Levels of a power-law potential, bounded by its classical partition function

In the continuum in three dimensions, H = −∇² + V(r) (ħ = 1, mass ½), with V(r) = r^(3/4). Bound the lowest level E for ℓ = 0, 1, 2, 4, 6, 9 and 10, from integrals of the Boltzmann factor e^(−tV). Errors, in brackets, are relative to the kinetic energy.

Bounds are rounded outwards (lower ones down, upper ones up). Errors come from the printed numbers, unless stated otherwise.

Dividing out r^ℓ makes each of these levels a ground state in D = 3 + 2ℓ dimensions. There the classical partition function is Z = cJ/t^(D/2), with J = ∫r^(D−1) e^(−tV) dr and c = 2^(1−D)/Γ(D/2). Golden–Thompson gives e^(−tE) ≤ Z for every t (Symanzik's bound). One can instead bound the kinetic energy by the density's entropy (log-Sobolev), and then use Gibbs' variational principle. That raises the bound to E ≥ (D ln(e/2) − ln Z)/t, which is exact for an oscillator. For comparison, Hardy's inequality gives E ≥ min[V + 0.25(D − 2)²/r²]. From above, ψ = e^(−tV/2) has the energy ⟨V⟩ + 0.25t²⟨V′²⟩, where V′ = 0.75/r^(1/4). Integrals are enclosed in interval arithmetic, and errors are measured from the middle of a validated node count's interval.

For ℓ = 0, D = 3, c = 1/(2√π), J = 4Γ(4)/(3t⁴) and 2.1081 < E < 2.1082, with a kinetic energy near 0.575.
- Hardy's inequality gives the minimum of V + 0.25/r², at r ≈ 0.86, so E ≥ 1.231 (153%).
- Symanzik, at t = 3.2: J ≈ 0.07629 and ln Z ≈ −5.583, so E ≥ 1.744 (63%).
- Log-Sobolev, at t = 2.7: J ≈ 0.15053, so tE is at least about 0.9206 + 4.6490, and E ≥ 2.062 (8.0%). Numerically, Gibbs' step causes 84% of the unrounded error.
- The trial state, at t = 2.4: ⟨V⟩ ≈ 1.66667 and ⟨V′²⟩ ≈ 0.4668770, so E ≤ 2.339 (40%).

The log-Sobolev bound in the other sectors:
ℓ | c | t | J | ln Z | lower
1 | 1/(12√π) | 3.3 | 0.18120 | −7.7502 | 2.813 (5.3%)
2 | 1/(120√π) | 3.7 | 0.54945 | −10.5379 | 3.428 (3.9%)
4 | 1/(30240√π) | 4.5 | 12.573 | −16.6302 | 4.445 (2.6%)
6 | 1/(17297280√π) | 5.2 | 776.19 | −22.9490 | 5.298 (1.9%)
9 | 1/(670442572800√π) | 6 | 2364200 | −31.9411 | 6.397 (1.4%)
10 | 1/(28158588057600√π) | 6.3 | 3.4794×10⁷ | −35.3426 | 6.730 (1.3%)

The other two lower bounds, the trial state's upper bound, and the true level with its uncertified kinetic energy:
ℓ | Hardy | Symanzik | trial state | E between | ⟨T⟩
1 | 2.241 (79%) | 2.379 (61%) | 3.035 (23%) | 2.8538 and 2.8539 | 0.778
2 | 2.961 (53%) | 2.900 (60%) | 3.620 (16%) | 3.4650 and 3.4651 | 0.945
4 | 4.08 (33%) | 3.76 (59%) | 4.61 (11%) | 4.4767 and 4.4768 | 1.22
6 | 4.98 (24%) | 4.48 (58%) | 5.44 (7.9%) | 5.3258 and 5.3259 | 1.45
9 | 6.13 (17%) | 5.41 (58%) | 6.515 (5.3%) | 6.4214 and 6.4215 | 1.75
10 | 6.47 (15%) | 5.69 (58%) | 6.843 (4.9%) | 6.7533 and 6.7534 | 1.84

Hardy beats Symanzik for ℓ = 2, 4, 6, 9 and 10, but never beats log-Sobolev here.